Local energies for the Bose–Hubbard model on a sawtooth ring of four triangles

The bonds ⟨ij⟩ are 1–2, 1–3, 1–7, 1–8, 2–3, 3–4, 3–5, 4–5, 5–6, 5–7, 6–7, 7–8. N bosons have H = −Σ t(bᵢ†bⱼ + bⱼ†bᵢ) + Σ U nᵢ(nᵢ − 1)/2. Enclose the lowest eigenvalue E₀ for
  (a) N = 2; t = 1 on 1–3, 1–7, 3–5, 5–7 and 3 elsewhere; U = 1
  (b) N = 2; t = 1; U = 1
  (c) N = 2; t = 1; U = 6

Bounds are rounded outwards (lower ones down, upper ones up). Percentages come from the rounded numbers as printed.

(a) Use the symmetric wavefunction ψ of the N positions, labelled by the sites' occupations. A hop from a site with n bosons then carries a factor n. No off-diagonal element is positive, so by Perron–Frobenius some ground state is nonnegative and has every symmetry. Up to the site permutations (1 3 5 7)(2 4 6 8) and (1 3)(4 8)(5 7), the amplitudes (with their weights) are ψ₁ on 20000000 (4), ψ₂ on 11000000 (16), ψ₃ on 10100000 (8), ψ₄ on 10010000 (16), ψ₅ on 10001000 (4), ψ₆ on 02000000 (4), ψ₇ on 01010000 (8), ψ₈ on 01000100 (4). The weight w counts the configurations that share an amplitude, times N!/Π nᵢ!. H is symmetric for the squared norm Σ wψ², and ⟨H⟩ = Σ wψ(Hψ)/Σ wψ². On the amplitudes, H acts as
  (Hψ)₁ = ψ₁ − 12ψ₂ − 4ψ₃
  (Hψ)₂ = −3ψ₁ − ψ₂ − 3ψ₃ − ψ₄ − 3ψ₆ − 3ψ₇
  (Hψ)₃ = −2ψ₁ − 6ψ₂ − 6ψ₄ − 2ψ₅
  (Hψ)₄ = −ψ₂ − 3ψ₃ − ψ₄ − 3ψ₅ − 3ψ₇ − 3ψ₈
  (Hψ)₅ = −4ψ₃ − 12ψ₄
  (Hψ)₆ = −12ψ₂ + ψ₆
  (Hψ)₇ = −6ψ₂ − 6ψ₄
  (Hψ)₈ = −12ψ₄
The row sums are −15, −14, −16, −14, −16, −11, −12, −12, so E₀ ≥ −16 (Gershgorin).

For any positive ψ, the lowest level is a weighted average of the entry-by-entry ratios Hψ/ψ, as the overlap of ψ with that nonnegative ground state shows. So the least ratio is a lower bound (Barta), while ⟨H⟩ is an upper bound. ψ = (6, 5, 6, 5, 6, 4, 4, 4) gives Hψ = (−78, −70, −84, −70, −84, −56, −60, −60), with ratios −13, −14, −14, −14, −14, −14, −15, −15. The least gives E₀ ≥ −15, and ⟨H⟩ = (−1872 − 5600 − 4032 − 5600 − 2016 − 896 − 1920 − 960)/(144 + 400 + 288 + 400 + 144 + 64 + 128 + 64) = −477/34 ≤ −14.0294.

ψ = (18, 16, 20, 17, 20, 13, 14, 15) gives Hψ = (−254, −228, −274, −240, −284, −179, −198, −204), with ratios of about −14.11, −14.25, −13.7, −14.12, −14.2, −13.77, −14.14, −13.6. The least gives E₀ ≥ −57/4 = −14.25, and ⟨H⟩ = (−18288 − 58368 − 43840 − 65280 − 22720 − 9308 − 22176 − 12240)/(1296 + 4096 + 3200 + 4624 + 1600 + 676 + 1568 + 900) ≤ −14.0434.

Hence −14.25 ≤ E₀ ≤ −14.0434, a gap of 1.5% of the trial energy's depth below the best unsymmetrized configuration (at 0). Numerically (uncertified) E₀ ≈ −14.0462, so the lower bound has 99% of the slack.

(b) Now
  (Hψ)₁ = ψ₁ − 4ψ₂ − 4ψ₃
  (Hψ)₂ = −ψ₁ − ψ₂ − ψ₃ − ψ₄ − ψ₆ − ψ₇
  (Hψ)₃ = −2ψ₁ − 2ψ₂ − 2ψ₄ − 2ψ₅
  (Hψ)₄ = −ψ₂ − ψ₃ − ψ₄ − ψ₅ − ψ₇ − ψ₈
  (Hψ)₅ = −4ψ₃ − 4ψ₄
  (Hψ)₆ = −4ψ₂ + ψ₆
  (Hψ)₇ = −2ψ₂ − 2ψ₄
  (Hψ)₈ = −4ψ₄
The row sums are −7, −6, −8, −6, −8, −3, −4, −4, so E₀ ≥ −8.

ψ = (5, 3, 5, 3, 5, 2, 2, 2) gives Hψ = (−27, −20, −32, −20, −32, −10, −12, −12), with ratios of about −5.4, −6.67, −6.4, −6.67, −6.4, −5, −6, −6. The least gives E₀ ≥ −20/3 ≥ −6.6667, and ⟨H⟩ = (−540 − 960 − 1280 − 960 − 640 − 80 − 192 − 96)/(100 + 144 + 200 + 144 + 100 + 16 + 32 + 16) = −1187/188 ≤ −6.3138.

ψ = (13, 9, 15, 10, 16, 5, 6, 7) gives Hψ = (−83, −58, −96, −63, −100, −31, −38, −40), with ratios of about −6.38, −6.44, −6.4, −6.3, −6.25, −6.2, −6.33, −5.71. The least gives E₀ ≥ −58/9 ≥ −6.4445, and ⟨H⟩ = (−4316 − 8352 − 11520 − 10080 − 6400 − 620 − 1824 − 1120)/(676 + 1296 + 1800 + 1600 + 1024 + 100 + 288 + 196) ≤ −6.3369.

Hence −6.4445 ≤ E₀ ≤ −6.3369, a gap of 1.7% of the trial energy's depth below the best unsymmetrized configuration (at 0). Numerically E₀ ≈ −6.3402, so the lower bound has 97% of the slack.

(c) Now
  (Hψ)₁ = 6ψ₁ − 4ψ₂ − 4ψ₃
  (Hψ)₂ = −ψ₁ − ψ₂ − ψ₃ − ψ₄ − ψ₆ − ψ₇
  (Hψ)₃ = −2ψ₁ − 2ψ₂ − 2ψ₄ − 2ψ₅
  (Hψ)₄ = −ψ₂ − ψ₃ − ψ₄ − ψ₅ − ψ₇ − ψ₈
  (Hψ)₅ = −4ψ₃ − 4ψ₄
  (Hψ)₆ = −4ψ₂ + 6ψ₆
  (Hψ)₇ = −2ψ₂ − 2ψ₄
  (Hψ)₈ = −4ψ₄
The row sums are −2, −6, −8, −6, −8, 2, −4, −4, so E₀ ≥ −8.

ψ = (3, 3, 5, 4, 6, 1, 3, 3) gives Hψ = (−14, −19, −32, −24, −36, −6, −14, −16), with ratios of about −4.67, −6.33, −6.4, −6, −6, −6, −4.67, −5.33. The least gives E₀ ≥ −32/5 = −6.4, and ⟨H⟩ = (−168 − 912 − 1280 − 1536 − 864 − 24 − 336 − 192)/(36 + 144 + 200 + 256 + 144 + 4 + 72 + 36) = −1328/223 ≤ −5.9551.

ψ = (8, 9, 15, 11, 17, 3, 7, 8) gives Hψ = (−48, −53, −90, −67, −104, −18, −40, −44), with ratios of about −6, −5.89, −6, −6.09, −6.12, −6, −5.71, −5.5. The least gives E₀ ≥ −104/17 ≥ −6.1177, and ⟨H⟩ = (−1536 − 7632 − 10800 − 11792 − 7072 − 216 − 2240 − 1408)/(256 + 1296 + 1800 + 1936 + 1156 + 36 + 392 + 256) = −593/99 ≤ −5.9898.

Hence −6.1177 ≤ E₀ ≤ −5.9898, a gap of 2.1% of the trial energy's depth below the best unsymmetrized configuration (at 0). Numerically E₀ ≈ −5.9934, so the lower bound has 97% of the slack.